Enclosing the natural occupation numbers of triplet HSeP

HSeP lies in the yz plane, with z pointing from Se to P and H on the +y side. It has Se–H = 1.48 Å, Se–P = 2.25 Å and ∠HSeP = 95°. Ĥ is the Coulomb Hamiltonian of 12 electrons (38 more are frozen) in 9 orbitals: 15a′² 16a′² 17a′² 18a′² 6a″² 19a′¹ 7a″¹ of Hartree–Fock (ROHF) in cc-pVDZ, and the 2 virtual combinations closest to the STO-3G space. Its rounded integrals define a finite-basis problem, not the continuum one. Energies are in mEh, with totals counted from E(ROHF) = −2741.116 Eh. The spin-averaged Fock levels are 15a′ −946 (73% on Se), 16a′ −714 (72% on P), 17a′ −519 (59% on Se), 18a′ −413 (56% on Se), 6a″ −383 (93% on Se), 19a′ −167 (98% on P), 7a″ −146 (93% on P), 20a′ 230 (56% on P) and 21a′ 334. Percentages are uncertified weights of orbitals on atoms and, below, of vectors in excitations i → a of the ROHF determinant (only the largest are listed).

ψ is the lowest of 1722 ³A″ states (in Cs), and n₁ ≥ … ≥ n₉ are the eigenvalues of its spin-summed one-electron density matrix. Given sharp floors L under its energy and β under the next level, bound them from the energies E and occupations of trial states φ: configuration interaction truncated by excitation rank. Bounds are rounded outwards. Widths are taken from the printed bounds; other table entries, intermediate steps and diagnostics use unrounded values.

As an exception, sums of occupations come from their rounded bounds. The margin (±) from Weyl's inequality is rounded up.

The second ³A″ level (89% 18a′ → 19a′), rounded down, is β = 102. A verified Cholesky factorization of Ĥ − β plus a rank-one term proves that only ψ lies below it (this step needs the whole matrix, and is not timed below). A converged Temple bound gives L ≈ −40.2621. By Eckart, the angle between φ and ψ has sin²θ ≤ (E − L)/(β − L). Half of any orbital's occupation is a probability, sin²α, and no measurement separates two states by more than their angle, so α moves by at most θ. By min–max this holds for each n_k.

CISD lies 1.3282 above L, so θ ≤ arcsin √(1.3282/142.262) ≈ 0.09678. Its n₈ = 0.0360 has α = 0.1346, so ψ's lies between 2 sin²(0.1346 − θ) and 2 sin²(0.1346 + θ), in [0.002, 0.106]. Its n₅ = 1.9691 has α = 1.4463, so ψ's lies between 2 sin²(1.4463 − θ) and 2 sin²(1.4463 + θ), in [1.903, 1.999]. Weyl's inequality with the trace distance gives only n₈ = 0.0360 ± 0.194, which does not even prove it positive. The last column divides by the uncertified true n₈ = 0.0399.
φ | dimension | ms to find φ | E − L | θ ≤ | true θ (uncertified) | n₅ of φ | of ψ | n₈ of φ | of ψ | width/n₈
ROHF | 1 | <0.1 | 40.3 | 0.561 | 0.21 | 2 | [1.433, 2] | 0 | [0, 0.567] | 14
CIS | 32 | 0.3 | 37.7 | 0.541 | 0.20 | 1.9956 | [1.385, 2] | 0.0044 | [0, 0.615] | 15
CISD | 250 | 3 | 1.33 | 0.0968 | 0.032 | 1.9691 | [1.903, 1.999] | 0.0360 | [0.002, 0.106] | 2.6
CISDT | 824 | 54 | 0.638 | 0.0671 | 0.019 | 1.9675 | [1.925, 1.993] | 0.0381 | [0.010, 0.084] | 1.9
CISDTQ | 1449 | 270 | 0.0108 | 0.00871 | 0.0022 | 1.9660 | [1.9613, 1.9704] | 0.0398 | [0.0350, 0.0449] | 0.25
CISDTQ5 | 1698 | 450 | 5.02×10⁻⁵ | 0.000595 | 0.00013 | 1.9659 | [1.96561, 1.96624] | 0.0399 | [0.03953, 0.04020] | 0.017

With CISDTQ5's θ ≤ 0.000595:
occupation | φ's natural orbital | in φ | α | in ψ
n₁ | 90% 15a′ | 1.99767 | 1.53665 | [1.99758, 1.99775]
n₂ | 86% 16a′ | 1.99414 | 1.51663 | [1.99400, 1.99427]
n₃ | 100% 6a″ | 1.99151 | 1.50559 | [1.99135, 1.99167]
n₄ | 56% 17a′ | 1.97172 | 1.45160 | [1.97143, 1.97201]
n₅ | 57% 18a′ | 1.96593 | 1.43990 | [1.96561, 1.96624]
n₆ | 100% 7a″ | 1.00772 | 0.78926 | [1.0065, 1.0090]
n₇ | 100% 19a′ | 1.00118 | 0.78599 | [0.9999, 1.0024]
n₈ | 100% 20a′ | 0.03987 | 0.14166 | [0.03953, 0.04020]
n₉ | 100% 21a′ | 0.03027 | 0.12333 | [0.02997, 0.03056]

The weak occupations, from n₈ on, add up to [0.0695, 0.0708], while 12 less the others gives [0.0666, 0.0737]. Between 0.02 and 1.98, a common rule for choosing active orbitals, lie n₄ to n₉, and provably no others. Lowering L by 0.1 would widen n₈ to [0.026, 0.057], by 1 to [0.006, 0.100] and by 10 to [0, 0.305].

Varying ∠HSeP, with new orbitals, CISDTQ5 gives:
∠HSeP | E − L | β − L | θ ≤ | n₅ of φ | of ψ | n₈ of φ | of ψ
90° | 4.40×10⁻⁵ | 144 | 0.000552 | 1.9654 (18a′) | [1.96508, 1.96566] | 0.0409 (20a′) | [0.04060, 0.04123]
95° | 5.02×10⁻⁵ | 142 | 0.000595 | 1.9659 (18a′) | [1.96561, 1.96624] | 0.0399 (20a′) | [0.03953, 0.04020]
120° | 0.000105 | 134 | 0.000887 | 1.9652 (18a′) | [1.96476, 1.96570] | 0.0427 (20a′) | [0.0421, 0.0433]
140° | 0.000203 | 131 | 0.00125 | 1.9593 (18a′) | [1.9586, 1.9601] | 0.0540 (20a′) | [0.0531, 0.0548]
160° | 0.000471 | 117 | 0.00201 | 1.9508 (17a′) | [1.9495, 1.9520] | 0.0666 (20a′) | [0.0651, 0.0681]

So n₈ is lower at 95° than at any other value shown.